The fourth Pᵉ level of three bosons on a centre of charge 6, by projecting the repulsion

Three identical spinless bosons of unit mass and charge −1 move around a fixed charge Z = 6. In the continuum and in atomic units, H = Σᵢ(pᵢ²/2 − 6/rᵢ) + Σᵢ<ⱼ 1/rᵢⱼ. The sector Pᵉ has L = 1 and even parity, with multiplets at E₁ ≤ E₂ ≤ …. Enclose E₄.

Bounds and ranges are rounded outwards (lower ends down, upper ends up), with levels without repulsion and the blocks' levels rounded down. The shares kept and each step's gap come from the printed numbers.

Without repulsion the orbitals lie at −18/n², and Pᵉ begins with 1s2p3p at −24.5; 1s2p4p at −23.625; 1s2p5p at −23.22; 1s2p6p at −23; 1s2p7p at −22.868. So E₄ ≥ −23. As Z → ∞ the fourth level becomes 1s2p6p. The hydrogenic Slater integrals of 1s2p6p, in units of Z, are F⁰ = 59/243, G¹ = 112/2187 for 1s2p; F⁰ = 0.02748, G¹ = 0.001599 for 1s6p; F⁰ = 0.02576, F² = 0.002683, G⁰ = 7.900×10⁻⁴, G² = 0.001062 for 2p6p.

For a projector P on pair functions, Cauchy–Schwarz gives 1/r₁₂ ≥ P(P r₁₂ P)⁻¹P (Bazley). With a single function this replaces ⟨1/r₁₂⟩ by 1/⟨r₁₂⟩. At Z = 6 the three pairs of 1s2p6p Pᵉ are:
pair | number | ⟨1/r₁₂⟩ | ⟨r₁₂⟩ | share kept
1s2p P° | 1 | F⁰ + G¹/3 = 1.559 | 0.8514 | 75%
1s6p P° | 1 | F⁰ + G¹/3 = 0.1681 | 8.837 | 67%
2p6p Pᵉ | 1 | F⁰ − F²/5 − G⁰ + G²/5 = 0.1479 | 8.886 | 76%
Summed over pairs, that keeps 1.40 of a repulsion of 1.88.

Let P cover all pairs from 1s, 2p–6p, so that a boson outside this set feels no repulsion. Lower all omitted orbitals of each l to the first of them, written for instance ≥3d (Fox). This comparison Hamiltonian splits into blocks. The inner block, with all three in the set, has ten states, starting at −22.310, −21.824, −21.612 and −21.414. The others have infinitely degenerate levels. Here are the lowest few, one for each symmetry of the core, which is named by its largest component:
1s + ≥3d, ≥3d: −18.000 − 18/9 − 18/9 ≥ −22.000
1s2p P° + ≥7p: −21.261 − 18/49 ≥ −21.629
The first undercuts −21.414, so E₄ ≥ −22.000.

Next we add hydrogenic shells or compact orbitals r^(l+j) exp(−4.8r), j = 0, 1, …, whose one-boson levels are also replaced by lower bounds. Compact (1,1) means one s and one p in all. At each step E₄ lies above the lesser of the two block columns, and below full CI in the same orbitals, all verified in interval arithmetic. Gaps are relative to 1.674, the best CI energy's rise above −23, and times leave out the integrals and the other moves.
step | added | states | inner block's fourth level | lowest other block | CI | gap | seconds | other moves tried, and their gaps
1 | 1s, 2p–6p | 10 | −21.414 | 1s + ≥3d, ≥3d at −22.000 | −20.831 | 70% | 0.05 | –
2 | 7p–8p, 3d | 70 | −21.495 | P° + ≥9p at −21.478 | −21.285 | 13% | 0.02 | –
3 | compact (1,1) | 120 | −21.414 | P° + ≥9p at −21.399 | −21.313 | 6.0% | 0.04 | 9p: 12%
4 | compact (2,2,1) | 275 | −21.362 | P° + ≥9p at −21.349 | −21.323 | 2.3% | 0.08 | 9p: 6.0%
5 | compact (3,3,2,1) | 564 | −21.351 | P° + ≥9p at −21.339 | −21.324 | 1.6% | 0.1 | 9p: 2.3%; 4d: 2.3%
6 | compact (5,4,3,2) | 1076 | −21.345 | P° + ≥9p at −21.333 | −21.325 | 1.2% | 0.2 | 9p: 1.6%; 4d: 1.6%
7 | compact (7,6,5,4,3) | 3243 | −21.338 | P° + ≥9p at −21.327 | −21.326 | 0.72% | 0.4 | 9p: 1.2%; 4d: 1.1%
8 | 4d | 3694 | −21.338 | P° + ≥9p at −21.327 | −21.326 | 0.72% | 0.4 | 9p: 0.72%
Step 2 moves the limiting block's ≥3d to ≥4d for two bosons, worth 18(1/9 − 1/16 + 1/9 − 1/16) = 1.75, and the bound, now set by the inner block, gains 0.505. Thus −21.338 ≤ E₄ ≤ −21.326, from step 8.

These diagnostics are uncertified, and use unrounded values. The last CI state's repulsion of 1.48 comes mainly from the pair symmetries below. The fourth column is the share that the projection misses in each step's own CI state. The last is how far the fourth inner level, whichever state that then is, falls if this symmetry's repulsion is dropped.
symmetry | pairs | repulsion | missed at steps 1–8 | fall
P° | 2.00 | 1.37 | 25%, 13%, 5.1%, 2.4%, 1.6%, 1.2%, 0.79%, 0.79% | 1.52
Pᵉ | 1.00 | 0.103 | 21%, 1.2%, 1.1%, 0.78%, 0.66%, 0.47%, 0.23%, 0.23% | 0.114
In all 0.011 is missed, 98% of it in P° pairs, against a last gap of 0.012. Traces aside, the CI state (in brackets, the inner block's) has 1.000 (1.000) s and 2.000 (2.000) p bosons, and in unscreened orbitals it includes 75% (75%) 1s2p7p, 8.0% (8.1%) 1s2p5p, 5.2% (5.7%) 1s2p6p and 3.8% (3.8%) 1s2p4p.

A core with L = 0 and even parity can't couple with a free boson to Pᵉ. The Pᵉ continuum starts at the lowest P° level of two bosons, which a separate calculation puts in [−21.094, −21.093]. So E₄ is bound by 0.232 to 0.245. Step 8's other eigenvalues put E₁ in [−22.104, −22.089], E₂ in [−21.646, −21.632] and E₃ in [−21.445, −21.432]. With the inner block's next level in place of its fourth, the best step gives only E₅ ≥ −21.327, which proves no gap above E₄.

Beyond first order, Δ = E₄ + (23/36)Z² − 0.31253Z lies in [−0.214, −0.201]. Projection and CI at other charges give:
Z = 4 (1s, 2p–11p, 3d–4d + 25 compact): E₄ in [−9.1761, −9.1712], Δ in [−0.2040, −0.1990]
Z = 10 (1s, 2p–9p, 3d + 25 compact): E₄ in [−60.994, −60.965], Δ in [−0.231, −0.201]